One qubit and three modes with rotating-wave, transverse and longitudinal coupling

With Pauli matrices X, Y, Z and untruncated oscillators a, b and c, in units of a's quantum,
H = 1.5Z + a†a + 2b†b + c†c + [(0.6X − 0.6iY)a† + h.c.] + X(b + b†) + 0.6Z(c + c†).
Bound the ground energy E from below, by sums of squares and by constraints on the ground state's moments.

Bounds are rounded outwards (lower ones down, upper ones up). Gaps and percentages come from the printed numbers, unless stated otherwise.

H is real and commutes with Z(−1)^(a†a + b†b). A Ritz state with up to 8 quanta gives E ≤ −2.04834164, which is S ≈ 0.548 below the uncoupled level at −1.500. Dropping the squares A†A with A = 0.6X − 0.6iY + a, 2A†A with A = 0.5X + b and A†A with A = 0.6Z + c leaves −1.58 + 0.78Z, so E ≥ −2.3600, a gap of 0.57 S.

Any other squares A†A may be dropped too, if what remains acts on the qubit alone. Letting A combine a, a†, b, b†, c, c† and qubit operators of the same symmetry gives −2.1173, closing 78% of that gap. Further terms in A, the best pair first, with the runners-up in brackets:
iYc and iYc†: −2.0652, 95% closed (in their place, the pair with Xc would reach about −2.0723 and that with iYb −2.0790).
Zb and Zb†: −2.0548, 98% closed (in their place, the pair with Xc would reach about −2.0598 and that with Za −2.0633).
Xc and Xc†: −2.0500, 99% closed (in their place, the pair with Za would reach about −2.0538 and that with Xa −2.0548).

Pruned and rounded, such a certificate is H = R + Σ Qᵢⱼvᵢ†vⱼ, with Q positive semidefinite and given by its lower triangle:
v = (X, iY, a, a†, b, b†, iYc, iYc†),
Q = [1.267; −0.75, 0.685; 0.631, −0.596, 0.986; −0.031, 0.004, 0, 0.014; 0.703, −0.207, −0.009, −0.152, 1.907; 0.297, −0.207, 0.152, 0.009, 0, 0.093; −0.525, −0.038, 0.011, −0.021, −0.007, −0.141, 0.988; −0.075, 0.038, −0.021, 0.011, −0.141, −0.007, 0, 0.012].
Expanding reproduces H's terms with oscillators, for example:
Xa: 0.631 − 0.031 = 0.6
iYa: 0.596 + 0.004 = 0.6
Xb: 0.703 + 0.297 = 1
Zc: 0.525 + 0.075 = 0.6
a†a: 0.986 + 0.014 = 1
b†b: 1.907 + 0.093 = 2
c†c: 0.988 + 0.012 = 1
c: −0.038 + 0.038 = 0
iYb: 0.207 − 0.207 = 0
ab: 0.152 − 0.152 = 0
What remains is R = −2.071, so E ≥ −2.071. This short version closes 93% of the first gap.

Allowing every A that is linear in the oscillators is the same as minimizing ⟨H⟩ over moments of degree 2 with all ⟨A†A⟩ ≥ 0, and gives −2.0499. An eigenstate also has ⟨[H, O]⟩ = 0, which that optimum violates. Of the most violated cases, these four gain most, with shares from unrounded bounds:
[H, Xb] = −1 − 2Xb + 3iYb + 1.2(Zab − Za†b) + 1.2i(Ybc + Yc†b) has the mean 0.0067. Imposed alone, it closes under 1% of what is left.
[H, Xa] = −0.6 − 0.6Z − Xa + 3iYa + 1.2(Za² − Za†a) + 1.2i(Yac + Yc†a) has the mean 0.0040. Imposed alone, it closes under 1% of what is left.
[H, iYa] = −0.6 − 0.6Z + 3Xa − iYa − 1.2(Za² + Za†a − Xac − Xc†a) − 2(Zab + Zb†a) has the mean 0.0043. Imposed alone, it closes under 1% of what is left.
[H, Zc] = −0.6 − Zc − 1.2(Xac − Xa†c) − 1.2i(Yac + Ya†c) − 2i(Ybc + Yb†c) has the mean 0.0016. Imposed alone, it closes under 1% of what is left.
A ground state has ⟨O†[H, O]⟩ ≥ 0 as well, since O cannot lower its energy. The cases that limit the fourth moments are
O = a²: ⟨1.2Xa†²a − 1.2iYa†²a + 2a†²a²⟩ ≤ 0.
O = ab: ⟨Xa†b†a + 0.6Xa†b†b − 0.6iYa†b†b + 3a†b†ab⟩ ≤ 0.
O = ac: ⟨0.6(Za†c†a + Xa†c†c) − 0.6iYa†c†c + 2a†c†ac⟩ ≤ 0.
O = b²: ⟨2Xb†²b + 4b†²b²⟩ ≤ 0.
O = bc: ⟨0.6Zb†c†b + Xb†c†c + 3b†c†bc⟩ ≤ 0.
O = c²: ⟨1.2Zc†²c + 2c†²c²⟩ ≤ 0.

In the table O runs over the products whose commutator fits the degree, and ⟨Oᵢ†[H, Oⱼ]⟩ is a positive matrix.
constraints | moments | lower bound | gap/S | time
degree 2: squares | 31 | −2.0499 | 0.0028 | 10 ms
and [H, O] | 31 | −2.04927 | 0.0017 | 20 ms
and O†[H, O] | 31 | −2.04927 | 0.0017 | 30 ms
degree 4: squares alone | 219 | −2.0499 | 0.0028 | 0.1 s
and O†[H, O] for O = a², ab, ac, b², bc, c² | 219 | −2.048366 | 4.4e-5 | 0.1 s
and [H, O] | 219 | −2.048354 | 2.3e-5 | 0.2 s
and O†[H, O] | 219 | −2.04834167 | 5.5e-8 | 0.3 s
Squares of degree 4 alone gain nothing, as their quartic terms cannot cancel. The solver's residuals are bounded with the ground state's ‖aᵏψ‖ ≤ 1.2ᵏ, ‖bᵏψ‖ ≤ 0.5ᵏ and ‖cᵏψ‖ ≤ 0.6ᵏ, which follow from taking those powers for O. Maximizing ⟨H⟩ under the last row's constraints gives E ≤ −2.0483413 with no trial state.

With ⟨H⟩ held below the Ritz bound, the sixth row encloses these moments of the equal mixture of ground states:
moment | first row's optimum (uncertified) | proved
⟨Z⟩ | −0.925 | [−0.9273, −0.9271]
⟨Xa⟩ | −0.042 | [−0.0400, −0.0398]
⟨iYa⟩ | 0.007 | [0.0066, 0.0067]
⟨Xb⟩ | −0.208 | [−0.2043, −0.2042]
⟨Zc⟩ | −0.529 | [−0.5293, −0.5292]
⟨a²⟩ | 0.029 | [0.0279, 0.0280]
⟨a†a⟩ | 0.010 | [0.0087, 0.0088]
⟨b†b⟩ | 0.055 | [0.0530, 0.0531]
⟨c†c⟩ | 0.311 | [0.3111, 0.3112]